Weighted clusters for the spin-1 Heisenberg model in a field on the anisotropic honeycomb lattice, J = (1, 0.5), h = 2.5

Spins 1 sit on the infinite anisotropic honeycomb lattice. Its 2D cell has two sites (A1, A2), and A2(−1,0) is A2 shifted by (−1,0) cells. Each cell's three bonds form two symmetry classes:
class 1, J₁ = 1: A1–A2, A1–A2(−1,0) (making chains)
class 2, J₂ = 0.5: A1–A2(0,−1) (making dimers)
H = Σ J Sᵢ·Sⱼ − h Σ Sᶻᵢ counts each bond once, with h = 2.5 and ħ = 1. Bound the ground-state energy per site, e.

Bounds are rounded outwards (lower ones down, upper ones up). Unless stated otherwise, gaps and percentages come from the printed numbers.

Let c₁, c₂ be the means of ⟨S·S⟩ over each class and m that of ⟨Sᶻ⟩ over the sites. Then e = c₁ + 0.25 c₂ − 2.5 m. Let each bond take the field |J| from each end. One bond has S·S = −2, −1, 1 at total spin 0, 1, 2, and its lowest levels there are −2, −2, −1 in class 1; −1, −1, −0.5 in class 2. Term by term, e ≥ −2 − (1/2) × 1 = −2.5000.

Any state bounds e from above. These repeat a unit along the given cell vectors, perhaps with commuting or disjoint gates on top, so that interval arithmetic can evaluate them on the infinite lattice.
optimized unit | repeated by | e ≤
two unentangled spins | (1,0) (0,1) | −1.875 + 10⁻⁶
two spins with 3 commuting gates exp(−iθSᶻSᶻ), one a bond, in local axes | (1,0) (0,1) | −2.0121
two 10-site clusters | (3,−1) (2,−4) | −2.0057
one 10-site cluster joined by two 3-site gates | (2,1) (1,−2) | −2.0251

For Anderson's cluster bound, spread one cell's total couplings, 2 for c₁, 0.5 for c₂ and −5 for m, over the matching terms in a cluster, to make an operator W. Averaged over its symmetry copies, ⟨W⟩ = 2e in the ground state, so e ≥ λ/2 for its lowest eigenvalue λ. The weights can be tuned, and other terms added with weights that cancel over equivalent places, since neither changes that average. These are five of 20 clusters tried with tuned weights, each the best trade-off of bound and simplicity in its size range, except IV, picked as a weaker contrast:
I, A1 with its three neighbours: A1, A2(0,−1), A2, A2(−1,0)
II, a class-2 bond with three of its four neighbours: A1, A2(0,−1), A1(0,−1), A1(1,−1), A2(−1,0)
III, a class-1 bond with its four neighbours: A1, A2, A1(0,1), A2(0,−1), A1(1,0), A2(−1,0)
IV, a hexagon: A1, A2, A1(1,0), A2(1,−1), A1(1,−1), A2(0,−1)
V, A1 with its three neighbours and four further sites: A1, A2(0,−1), A2, A2(−1,0), A1(0,−1), A1(1,−1), A1(1,0), A1(−1,0)

The table has certified lower bounds on e, with the number of free weights in brackets. The gap is from a row's best bound to the best trial state's energy, relative to that energy's magnitude, 2.0251.
cluster | sites | bonds by class | equal weights | tuned weights | added one- and two-site terms | added three-site terms | gap | seconds
I | 4 | 2+1 | −2.9490 | −2.1949 (2) | −2.1809 (6) | none free | 7.7% | 0.5
II | 5 | 3+1 | −2.5299 | −2.1915 (6) | −2.1490 (35) | −2.1455 (99) | 5.9% | 2
III | 6 | 3+2 | −2.6839 | −2.1321 (3) | −2.1135 (18) | −2.1122 (40) | 4.3% | 2
IV | 6 | 4+2 | −2.2733 | −2.1957 (1) | −2.1921 (3) | none free | 8.2% | 2
V | 8 | 6+1 | −2.4278 | −2.1137 (6) | −2.0920 (45) | not run | 3.3% | 11
On V, tuned weights close 78% of the gap from −2.4278 and added one- and two-site terms 5.4%. The 5 sites of II beat the 6 of IV by 0.0466.

Number the sites of V from 1 to 8. Each row's terms share its weight evenly.
for | terms | equal weight | mean in a ground state of that W | tuned weight
c₁ | 1–3, 1–4 | 2/3 | −0.845 | 1.22
c₁ | 2–5, 2–6 | 2/3 | −1.000 | 0.44
c₁ | 3–7, 4–8 | 2/3 | −0.626 | 0.34
c₂ | 1–2 | 0.5 | −1.416 | 0.5
m | 1 | −0.625 | 0.384 | −1.76
m | 2 | −0.625 | −0.317 | −0.91
m | 3, 4 | −1.25 | 0.329 | −1.55
m | 5, 6 | −1.25 | 0.875 | −0.43
m | 7, 8 | −1.25 | 0.763 | −0.35
Equal weights let m be −0.317 on site 2 but 0.875 on the equivalent site 5. Tuning gives these two terms the weights −0.91 and −0.22, and both means become 0.381 in a mixture of the tuned W's lowest states. For total Sᶻ = 2, 3, 4, 5, 6, W's lowest levels are −4.1721, −4.2273, −4.2280, −4.1543, −3.9661, and no other sector goes below the least of them. With these rounded weights, interval Cholesky factorization proves W ≥ −4.2280, so e ≥ −2.1140. The table's −2.1137 comes from a separate certificate, with the weights tuned to seven decimals.

That optimum still tells apart operators that the lattice makes equivalent. Added terms equalize the sets (a), (b) and (c) in turn, each the best of up to four tried, using nine of the 39 further free weights.
set | added terms | mean just before its turn | weight
(a) | SˣSˣ + SʸSʸ on 1–7, 1–8 | 0.753 | −0.317
(a) | SˣSˣ + SʸSʸ on 3–4 | 0.819 | 0.199
(a) | SˣSˣ + SʸSʸ on 5–6 | 0.931 | 0.118
(b) | Sᶻ₁(Sᶻ₃)², Sᶻ₁(Sᶻ₄)² | 0.124 | −0.422
(b) | (Sᶻ₁)²Sᶻ₃, (Sᶻ₁)²Sᶻ₄ | 0.165 | 0.264
(b) | Sᶻ₂(Sᶻ₅)², Sᶻ₂(Sᶻ₆)² | 0.069 | −0.161
(b) | (Sᶻ₂)²Sᶻ₅, (Sᶻ₂)²Sᶻ₆ | 0.172 | 0.033
(b) | Sᶻ₃(Sᶻ₇)², Sᶻ₄(Sᶻ₈)² | 0.125 | −0.029
(b) | (Sᶻ₃)²Sᶻ₇, (Sᶻ₄)²Sᶻ₈ | 0.154 | 0.315
(c) | SˣSˣ + SʸSʸ on 1–5, 1–6 | 0.730 | −0.221
(c) | SˣSˣ + SʸSʸ on 2–3, 2–4 | 0.757 | 0.111
(c) | SˣSˣ + SʸSʸ on 5–8, 6–7 | 0.818 | 0.11
The nine earlier weights are now 1.505, 0.393, 0.102, 0.5, −2.049, −0.73, −1.528, −0.331, −0.362. With this rounding, W ≥ −4.1896, so e ≥ −2.0948, a gain of 0.0192. With unrounded weights, the three steps bring 37%, 45% and 18% of the gain. The table's −2.0920 comes from a separate certificate, with all 45 free weights tuned to seven decimals.

The best lower bound is the table's entry for V with added one- and two-site terms, whose certificate isn't printed. So −2.0920 ≤ e ≤ −2.0251, which is 0.1501 to 0.2170 below the unentangled state's −1.875. Diagonalizing 10 sites with periods (2,1) (1,−2) gives an uncertified −2.0784.
uncertified mean | optimum of cluster V | best trial state | difference × coefficient in e
c₁ | −0.8921 | −0.8347 | 0.0574
c₂ | −0.7228 | −0.5045 | 0.0546
m | 0.4077 | 0.4258 | −0.0453
The last column adds up to 0.0667, which differs from cluster V's gap of 0.0669 owing to rounding.

Retuning cluster III, without added terms, at other values of h gives these bounds, beside its uncertified means:
h | e ≥ | c₁ | c₂ | m
1 | −1.7451 | −1.34 | −1.05 | 0.14
1.5 | −1.8295 | −1.27 | −1.01 | 0.20
2 | −1.9597 | −1.10 | −0.90 | 0.32
3 | −2.3606 | −0.71 | −0.60 | 0.50
3.5 | −2.6289 | −0.41 | −0.33 | 0.61
4.5 | −3.3334 | 0.33 | 0.33 | 0.83
Used as a trial state at another h, the original ground state has energy e + (−m)(h − 2.5), which can't be below that row's bound. Since e ≤ −2.0251, h = 3.5 gives m ≤ (−2.6289 + 2.0251)/(−1) ≤ 0.604 and h = 1.5 gives m ≥ (−1.8295 + 2.0251)/1 ≥ 0.195.